Electron capture from hydrogen (n = 2) into Li²⁺ (n = 5)

An electron in ℝ³ has H = −½Δ − 3/r_A − 1/r_B in atomic units, with A and B fixed R apart. In ξ = (r_A+r_B)/R and η = (r_B−r_A)/R, the level 6hσ of LiH³⁺ has axial angular momentum m = 0, no node in ξ and 5 nodes in η, and 7iσ has one more in η (the names are those of the united atom). How close do their energies E come for 25 ≤ R ≤ 40?

Bounds are rounded outwards (lower ones down, upper ones up). Percentages and the tables' bounds on the gap come from the printed numbers.

A's n = 5 parabolic state with n₁ = 0, n₂ = 4 has E ≈ −9/50 − 1/R − 10/R² − 100/R³, and B's n = 2 state with n₂ = 1 has E ≈ −1/8 − 3/R − 9/R² − 18/R³. To order 1/R these uncertified curves meet at 2/(11/200) = 36.4, and with all their terms at 34.6. Their combinations have 4 + 1 = 5 or 6 nodes in η.

With E = −2p²/R², 2r_Ar_B(H−E) is the sum of X = −∂(ξ²−1)∂ + p²(ξ²−1) − 4Rξ on ξ > 1 and Y = −∂(1−η²)∂ + p²(1−η²) − 2Rη on |η| < 1. Both levels use X's lowest eigenvalue α, with Y's sixth or seventh β. Those never coincide, so 6hσ and 7iσ can't cross. As α + β grows with p and vanishes at a level, the level is above a trial energy exactly when α + β > 0 there. On Laguerre and Legendre series, X and Y are diagonal plus a sum of squares. Dropping the squares beyond a cut gives exact floors under α and β, and zeroing the coefficients beyond it gives ceilings.
At R = 34.5 and p = 11.47, 6hσ has α ≤ −120.7 and β ≤ 120.4, so α + β ≤ −0.3, and 7iσ has α ≥ −120.75 and β ≥ 120.96, so α + β ≥ 0.21. In Y, 131.6(1−η²) − 69.00η crests at η = −0.26 with the value 140.6, 20.2 above 6hσ's β ≈ 120.4, so the electron has to tunnel from B to A.

At 34.5, cuts at N Laguerre and L Legendre terms give:
N | L | 6hσ | 7iσ | apart by at least | time
2 | 10 | [−0.698, −0.220] | [−0.514, −0.186] | overlap | 10 ms
2 | 12 | [−0.355, −0.220] | [−0.334, −0.204] | overlap | 20 ms
2 | 14 | [−0.236, −0.221] | [−0.223, −0.216] | overlap | 10 ms
2 | 16 | [−0.2253, −0.2216] | [−0.2224, −0.2200] | overlap | 20 ms
3 | 18 | [−0.22214, −0.22201] | [−0.22042, −0.22034] | 0.00159 | 20 ms
3 | 20 | [−0.22204, −0.22203] | [−0.22037, −0.22035] | 0.00166 | 20 ms

From 25 to 40 the two trade places. The last column has each one's probability (uncertified) of being on B's side of the crest in Y's potential.
R | 6hσ | 7iσ | gap ≤ | on B
25 | [−0.267, −0.266] | [−0.242, −0.241] | 0.026 | 0.77, 0.25
32 | [−0.2303, −0.2302] | [−0.2257, −0.2256] | 0.0047 | 0.81, 0.18
33.5 | [−0.2250, −0.2249] | [−0.2226, −0.2225] | 0.0025 | 0.67, 0.32
34.5 | [−0.222033, −0.222032] | [−0.220360, −0.220359] | 0.00168 | 0.34, 0.66
35.5 | [−0.2200, −0.2199] | [−0.2178, −0.2177] | 0.0023 | 0.08, 0.92
38 | [−0.2161, −0.2160] | [−0.2112, −0.2111] | 0.0050 | <0.01, >0.99
40 | [−0.2136, −0.2135] | [−0.2064, −0.2063] | 0.0073 | <0.01, >0.99

A table says nothing between its rows, but the product RE falls as R grows, by the virial theorem. So on a stretch [x, y] the gap is at least (y × 7iσ's floor at y − x × 6hσ's ceiling at x)/y. For instance,
on [38.9, 40], (38.9×0.2149 − 40×0.2064)/40 ≥ 0.00259;
on [37.97, 38.9], (37.97×0.2161 − 38.9×0.209)/38.9 ≥ 0.00193;
on [37.25, 37.97], (37.25×0.2171 − 37.97×0.2112)/37.97 ≥ 0.00178;
on [34.61, 34.74], (34.61×0.22176 − 34.74×0.21977)/34.74 ≥ 0.00116;
on [34.48, 34.61], (34.48×0.22208 − 34.61×0.2201)/34.61 ≥ 0.00114;
on [34.35, 34.48], (34.35×0.22241 − 34.48×0.22041)/34.48 ≥ 0.00116;
on [26.1, 28.6], (26.1×0.259 − 28.6×0.234)/28.6 ≥ 0.00236;
on [25, 26.1], (25×0.266 − 26.1×0.24)/26.1 ≥ 0.0147.
28 stretches prove a gap of at least 0.00100, 62 stretches (1.3 s) prove 0.00155, and 143 stretches (3.1 s) prove 0.00165. So the least gap is in [0.00165, 0.00168], which fixes it to 1.8%; its top end is 1.3% of hydrogen's n = 2 binding energy.

The slopes of the two series differ by 2/R² − 2/R³ − 246/R⁴ = 0.00146 at R = 34.5. With that, Landau–Zener theory (no bound) gives even odds of capture in one passage at the radial speed π(0.00168)²/(2 ln 2 × 0.00146) = 0.0044.